Bound states of a network with six attractive vertices and three leads

The wires are AB, FG, JK, KL of length 1; AD, CI, DE, DF of length 2; AC, FH, HI, HJ of length 3. Half-infinite leads start at A and I (two of them). A continuous ψ has the energy ∫ψ′² + Σαψ(vertex)², with α = −2 at B and F; α = −1 at C, G, J and K; α = 0 at A, D, E, H, I and L. Count the levels λ = −κ² below the continuum, and bound them.

Bounds on λ and κ are rounded outwards (lower ones down, upper ones up), and for the supersolution κ coth κℓ is rounded down and κ/sinh κℓ up. Percentages and factors come from the printed bounds, and are rounded up.

For given vertex values, named after the vertices, the least energy is approached with ψ linear on the wires and nearly constant on the leads:

11A²/6 − B² − C²/6 + 3D²/2 + E²/2 − F²/6 + H² + 5I²/6 + J²/3 + K² + L² − 2AB − 2AC/3 − AD − CI − DE − DF − 2FG − 2FH/3 − 2HI/3 − 2HJ/3 − 2JK − 2KL
= −(B + A)² + (1/2)(E − D)² + (L − K)² + (17/6)(A − 2C/17 − 3D/17)² − (7/34)(C + 2D/7 + 17I/7)² + (13/14)(D − 7F/13 + 2I/13)² + (79/39)(I + 3F/79 − 13H/79)² − (104/237)(F + 237G/104 + 19H/26)² + (237/104)(G + 76H/237)² + (224/237)(H − 79J/224)² + (145/672)(J − 672K/145)² − (672/145)K².

With four negative squares, there are exactly four negative levels.

Cutting every wire at its midpoint lowers all levels, and forcing ψ = 0 at a vertex's neighbours raises the lowest. Either way, each attractive vertex is left at the centre of a star, whose κ solves one equation.

vertex | cut star | pinned star
B | κ[tanh(κ/2)] = 2, κ ≤ 2.4 | κ[coth(κ)] = 2, κ ≥ 1.91
C | κ[tanh(κ) + tanh(3κ/2)] = 1, κ ≤ 0.714 | κ[coth(2κ) + coth(3κ)] = 1, κ ≥ 0.323
F | κ[tanh(κ/2) + tanh(κ) + tanh(3κ/2)] = 2, κ ≤ 0.96 | κ[coth(κ) + coth(2κ) + coth(3κ)] = 2, κ ≥ 0.293
G | κ[tanh(κ/2)] = 1, κ ≤ 1.544 | unbound: Σ1/ℓ = 1 ≥ 1
J | κ[tanh(κ/2) + tanh(3κ/2)] = 1, κ ≤ 0.816 | unbound: Σ1/ℓ = 4/3 ≥ 1
K | κ[2 tanh(κ/2)] = 1, κ ≤ 1.044 | unbound: Σ1/ℓ = 2 ≥ 1

So −5.76 ≤ λ₁ ≤ −3.64.

For given vertex values, the least energy plus κ²∫ψ² is a quadratic form. Its matrix Q has the diagonal α + κ×(leads) + Σκ coth κℓ and the off-diagonals −κ/sinh κℓ. At κ = 1.97, (κ coth κℓ, κ/sinh κℓ) is (2.048, 0.561) for ℓ = 1; (1.971, 0.077) for ℓ = 2; (1.970, 0.011) for ℓ = 3. Rounded down and applied to (2, 24, 1, 1, 1, 1, 1, 1, 1, 1, 1, 1), Q gives

A: 7.959×2 − 0.561×24 − 0.011×1 − 0.077×1 = 2.366
B: 0.048×24 − 0.561×2 = 0.03
C: 2.941×1 − 0.011×2 − 0.077×1 = 2.842
D: 5.913×1 − 0.077×(2 + 1 + 1) = 5.605
E: 1.971×1 − 0.077×1 = 1.894
F: 3.989×1 − 0.077×1 − 0.561×1 − 0.011×1 = 3.34
G: 1.048×1 − 0.561×1 = 0.487
H: 5.910×1 − 0.011×(1 + 1 + 1) = 5.877
I: 7.881×1 − 0.077×1 − 0.011×1 = 7.793
J: 3.018×1 − 0.011×1 − 0.561×1 = 2.446
K: 3.096×1 − 0.561×(1 + 1) = 1.974
L: 2.048×1 − 0.561×1 = 1.487

Such a positive vector with no negative row (a supersolution) makes Q positive semidefinite, so λ₁ ≥ −3.8809. In general Q has one negative pivot for each level below −κ². Take the pivots from A to L.

At κ = 1.961 they are 7.92, 0.00023, 2.92, 5.75, 1.96, 3.96, 0.960, 5.88, 7.84, 3.00, 2.97, 1.93, and at 1.96 the negative one is B's −0.00071, so −3.8456 ≤ λ₁ ≤ −3.8416.
At κ = 1.135 they are 4.83, −0.741, 1.30, 3.47, 1.14, 1.68, 0.0018, 2.65, 4.52, 1.53, 1.36, 0.910, and at 1.134 the negative ones are B's −0.74 and H's −2.8, so −1.2883 ≤ λ₂ ≤ −1.2859.
At κ = 0.822 they are 3.76, −0.998, 0.716, 2.63, 0.844, 0.892, −0.684, 2.51, 3.20, 1.04, 0.661, 0.0026, and at 0.821 the negative ones are B's −1.0, G's −0.69 and L's −0.0032, so −0.6757 ≤ λ₃ ≤ −0.6740.
At κ = 0.432 they are 2.61, −1.30, 0.102, 1.79, 0.509, 0.049, −19.1, 1.51, 0.016, 0.405, −1.20, 1.85, and at 0.431 the negative ones are B's −1.3, G's −20, I's −0.014 and K's −0.32, so −0.18663 ≤ λ₄ ≤ −0.18576.

Against those upper bounds, κ² of the deepest cut stars overstates the binding energies by at most 50%, 86%, 62% and a factor of 5.0, and the supersolution, with κ set just above the numerical ground state's, overstates the first by at most 1.1%.